Lower bounds from spin-reflection positivity for a C₁₂H₁₂ non-Kekulé diradical with one square in the Pariser–Parr–Pople model

The molecule is C₁₂H₁₂, with the SMILES [CH2]C(=C)C=C1C(=C)C=C1C([CH2])=C. Its 12 carbons, numbered in that order, have one π orbital each, and the 12 bonds are 1–2–3, 4–5–6–7, 8–9–10–11, 2–4, 5–9, 6–8 and 10–12. The Hamiltonian is H = −t Σ hᵢⱼ + U Σ nᵢ↑nᵢ↓ + Σ Vᵢⱼ(nᵢ − 1)(nⱼ − 1), where hᵢⱼ = Σσ (c†ᵢσ cⱼσ + h.c.) hops along a bond. Here t = 2.4 eV and U = 11.26 eV. The geometry is idealized as flat, with bonds of 1.4 Å, regular rings, radial bonds from the rings and 120° angles in the chains; 1–2–4–5, 2–4–5–9 and 5–9–10–11 are trans. The last sum has each pair of atoms once. At r Å apart, Vᵢⱼ is Ohno's form U/√(1 + (Ur/14.4)²) rounded to 0.01 eV, which at the shortest distances gives 7.59 eV at 1.40 Å, 6.11 eV at 1.98 Å and 5.31 eV at 2.39 Å.

E(M) is the lowest energy of this finite lattice model with 12 π electrons and Sᶻ = M, that is, with total spin at least M. We certify these energies and the spin gap.

Bounds are rounded outwards (lower ones down, upper ones up), unless marked ≈. Differences and percentages come from the printed numbers.

Atoms 1, 3, 4, 6, 9, 11 and 12 form one sublattice, against five in the other, and we start from half the difference, M = 1. Exchange particles and holes for the down spins, with a sign on one sublattice. A state becomes a 792×792 matrix W, indexed by the occupations a of seven up electrons and b of seven down holes. H acts as L(W) = TW + WT + D∘W, where T is the spinless hopping, ∘ multiplies entries, and D(a, b) = ½Σᵢⱼ Vᵢⱼ(aᵢ − bᵢ)(aⱼ − bⱼ) with Vᵢᵢ = 11.26 eV. Moving one electron from atom 1 to 2 costs D = 11.26 − 7.59 = 3.67 eV. The matrix V has no eigenvalue below 1.62 eV, so the cross term −a·Vb is minus a Gram matrix.

Replacing a Hermitian W by |W| can't raise that term and changes no other, so some lowest state has W₀ ⪰ 0 (Lieb). If W ≻ 0 and L(W) ⪰ eW, then E(1) tr(W₀W) = tr(W₀L(W)) ≥ e tr(W₀W). This matrix form of Barta's bound needs only 792×792 factorizations for 627,264 amplitudes. The Hückel levels are ±5.814, ±4.256, ±3.660, ±1.619, ±1.086 and 0 (twice) eV. W = 1 has L(W) = 2T, so the lowest seven give e ≈ 2×(−16.435) = −32.870 eV. The best determinant found gives −21.91525 eV and a converged Lanczos vector −23.34097 eV. Errors below are measured from the latter, as shares of the correlation energy between the two, 1.42572 eV.

The matrix exp(−βT) is a projected spin-density-wave state, and multiplying its entries by exp(−gD), a Jastrow factor, keeps it positive (β and g are in 1/eV). With tr W² = 1 and δ = 10⁻⁷ added to the diagonal, the largest e and the Rayleigh quotient bracket E(1) (a dash is below −100):

β | g = 0 | g = 0.02 | g = 0.05 | g = 0.07 | g = 0.1
0.3 | [−36, −20.9] | [−26.1, −20.7] | [−25.3, −20.1] | [−25.6, −19.7] | [−26.2, −18.8]
0.5 | [–, −21.8] | [−72, −22.0] | [−26.7, −22.1] | [−24.5, −22.0] | [−25.1, −21.6]
0.7 | [–, −21.6] | [–, −22.1] | [−38, −22.56] | [−26.6, −22.64] | [−25.1, −22.49]
1.5 | [–, −21.0] | [–, −21.8] | [−65, −22.63] | [−46, −22.92] | [−36, −23.07]
3 | [–, −20.8] | [–, −21.6] | [−85, −22.52] | [−79, −22.86] | [−79, −23.07]
10 | [–, −20.8] | [–, −21.6] | [–, −22.49] | [–, −22.84] | [–, −23.05]

The best lower bound here, at β = 0.5 and g = 0.07, errs by 81%, and the best upper bound, at β = 3 and g = 0.1, by 19%. The latter state's own lower bound is worse than that of W = 1. Lanczos vectors grown from W = 1 needn't be positive, so δ is tuned for their lower bounds.

steps | least eigenvalue of W | δ | E(1) ≥ | error | E(1) ≤ | error
4 | −0.03 | 0.1 | −28.05 | 330% | −19.028 | 303%
8 | −0.01 | 0.03 | −24.82 | 104% | −22.450 | 62%
12 | −0.02 | 0.3 | −27.94 | 323% | −23.124 | 15%
16 | −0.008 | 0.1 | −28.93 | 392% | −23.311 | 2.1%
24 | −3×10⁻⁴ | 0.003 | −25.79 | 172% | −23.34051 | 0.032%
32 | −3×10⁻⁵ | 3×10⁻⁴ | −24.17 | 58% | −23.34096 | 0.00070%

After 121 Lanczos steps, W's eigenvalues begin 0.894, 0.221, 0.196, 0.174 and 0.173, and 11 of the 792 are below 10⁻⁷. With δ = 10⁻⁹ it proves −23.34098 ≤ E(1) ≤ −23.34097 eV, in 6.5 s. Other sectors go the same way.

M | size of W | free electrons | E(M) ≥ | E(M) ≤ | E(M) − E(M − 1)
0 | 924 | −32.870 | −23.3410 | −23.3409 | –
1 | 792 | −32.870 | −23.3410 | −23.3409 | [−0.0001, 0.0001]
2 | 495 | −30.698 | −21.8746 | −21.8745 | [1.4663, 1.4665]
3 | 220 | −27.460 | −19.7061 | −19.7060 | [2.1684, 2.1686]
4 | 66 | −20.140 | −14.2653 | −14.2652 | [5.4407, 5.4409]
5 | 12 | −11.628 | −8.1906 | −8.1905 | [6.0746, 6.0748]
6 | 1 | 0.000 | 0.0000 | 0.0000 | [8.1905, 8.1906]

So E(1) belongs to a triplet, no state lies more than 0.0001 eV below it, and the lowest state of higher spin is 1.4663 to 1.4665 eV above it, against 2.172 eV for free electrons.